Free energy of the repulsive lattice gas on the square lattice

The infinite square lattice has a site at each integer (x,y). Bonds join sites that differ by (1,0) or (0,1). Each site holds n = 0 or 1 particles. The Boltzmann weight has a factor (1/3)^(nᵢnⱼ) for each bond and 2^nᵢ for each site. Bound κ = lim Z^(1/N), where Z sums these weights on a rectangle of N sites with free boundaries. The free energy per site is −kT ln κ.

Bounds are rounded outwards (lower ones down, upper ones up). Gaps and percentages come from the printed numbers.

Let λₙ and μₙ be the growth factors of Z per row on an open strip and on a cylinder, with rows of n sites. Building Z column by column instead uses a matrix S that is symmetric, because the weights are mirror symmetric. Rayleigh's principle for S, with half of a strip as trial vector, gives κ^(n−m) ≥ λₙ/λₘ for odd m < n, and tr Sⁿ gives κⁿ ≤ μₙ for even n (Calkin–Wilf).

Each growth factor is the top eigenvalue of a transfer matrix T. Rows equivalent under spatial symmetry form one class. Entry (i, j) sums the weights of all rows of class j that can follow one of class i.

Strip of 1, on 0, 1: 3T = [3 6; 3 2], so λ₁ = (5 + √73)/6 ≈ 2.2573.
Strip of 2, on 00, 01, 11: 27T = [27 108 36; 27 72 12; 27 36 4] maps (33, 23, 15) to (3915, 2727, 1779), so 2727/23 ≤ 27λ₂ ≤ 3915/33. Numerically, λ₂ ≈ 4.3922.
Cylinder of 2, joined both ways round, on 00, 01, 11: 81T = [81 324 36; 81 216 12; 81 108 4] maps (56, 41, 27) to (18792, 13716, 9072), so 13716/41 ≤ 81μ₂ ≤ 9072/27. Numerically, μ₂ ≈ 4.1346.
Strip of 3, on 000, 001, 010, 011, 101, 111: 243T = [243 972 486 648 972 216; 243 648 486 432 324 72; 243 972 162 216 972 72; 243 648 162 144 324 24; 243 324 486 216 108 24; 243 324 162 72 108 8] maps (47, 32, 36, 23, 22, 15) to (99549, 67797, 75789, 48789, 46989, 31773), so 75789/36 ≤ 243λ₃ ≤ 46989/22. Numerically, λ₃ ≈ 8.7192.
Cylinder of 3, on 000, 001, 011, 111: 729T = [729 4374 2916 216; 729 3402 1620 72; 729 2430 756 24; 729 1458 324 8] maps (42, 31, 22, 15) to (233604, 172800, 122940, 83064), so 83064/15 ≤ 729μ₃ ≤ 122940/22. Numerically, μ₃ ≈ 7.6468.
Strip of 4, on 0000, 0001, 0010, 0011, 0101, 0110, 0111, 1001, 1011, 1111: 2187T = [2187 8748 8748 5832 17496 2916 3888 8748 11664 1296; 2187 5832 8748 3888 11664 2916 2592 2916 3888 432; 2187 8748 5832 3888 11664 972 1296 8748 7776 432; 2187 5832 5832 3240 5832 972 864 2916 2592 144; 2187 5832 5832 1944 9720 972 864 2916 2592 144; 2187 8748 2916 1944 5832 324 432 8748 3888 144; 2187 5832 2916 1296 3888 324 288 2916 1296 48; 2187 2916 8748 1944 5832 2916 1296 972 1296 144; 2187 2916 5832 1296 3888 972 432 972 864 48; 2187 2916 2916 648 1944 324 144 972 432 16] maps (58, 40, 43, 28, 30, 31, 20, 27, 19, 13) to (2183922, 1495530, 1631934, 1053846, 1134198, 1162170, 758226, 1018098, 729246, 492922), so 1495530/40 ≤ 2187λ₄ ≤ 729246/19. Numerically, λ₄ ≈ 17.261.
Cylinder of 4, on 0000, 0001, 0011, 0101, 0111, 1111: 6561T = [6561 52488 34992 52488 23328 1296; 6561 43740 23328 34992 11664 432; 6561 34992 15552 17496 5184 144; 6561 34992 11664 29160 5184 144; 6561 26244 7776 11664 2160 48; 6561 17496 3888 5832 864 16] maps (49, 36, 25, 27, 18, 12) to (4938489, 3639249, 2537433, 2755161, 1815057, 1221753), so 4938489/49 ≤ 6561μ₄ ≤ 2755161/27. Numerically, μ₄ ≈ 15.447.

Each eigenvalue lies between a Rayleigh quotient and the largest ratio (Tv)ᵢ/vᵢ of a positive vector (Collatz–Wielandt), and what follows uses those enclosures unrounded, or the exact values. The table skips some odd n, takes the best m, and gives the least gap so far in ln κ over the estimated entropy, Δ ≈ 0.584 per site.
n | m | κ ≥ | κ ≤ | gap/Δ | time
2 | 1 | 1.9457 | 2.0334 | 7.5% | <0.01 s
3 | 1 | 1.9653 | – | 5.8% | <0.01 s
4 | 3 | 1.9796 | 1.9825 | 0.25% | <0.01 s
5 | 3 | 1.9800 | – | 0.22% | <0.01 s
6 | 5 | 1.98028 | 1.98045 | 0.015% | <0.01 s
8 | 7 | 1.980298 | 1.980311 | 0.0011% | <0.01 s
10 | 9 | 1.9802987 | 1.9802999 | 0.00010% | 0.01 s
12 | 11 | 1.98029879 | 1.98029890 | 9.5×10⁻⁶% | 0.04 s
14 | 13 | 1.980298793 | 1.980298804 | 9.5×10⁻⁷% | 0.2 s

Parity matters here: λ₃/λ₂ = 1.9851 exceeds κ and μ₃^(1/3) = 1.970 is below κ. In ln κ, the row n = 4 lies 0.060% of Δ below the best lower bound and 0.19% above the best upper one, whereas the naive λ₄^(1/4) = 2.038 lies 4.9% above the upper.

Altogether 0.6832477388 ≤ ln κ ≤ 0.6832477445. Averaging each interaction independently, like Pauling, gives κ ≈ 3 × (19/27)² = 1.4856, whose logarithm lies 49% of Δ below the lower bound.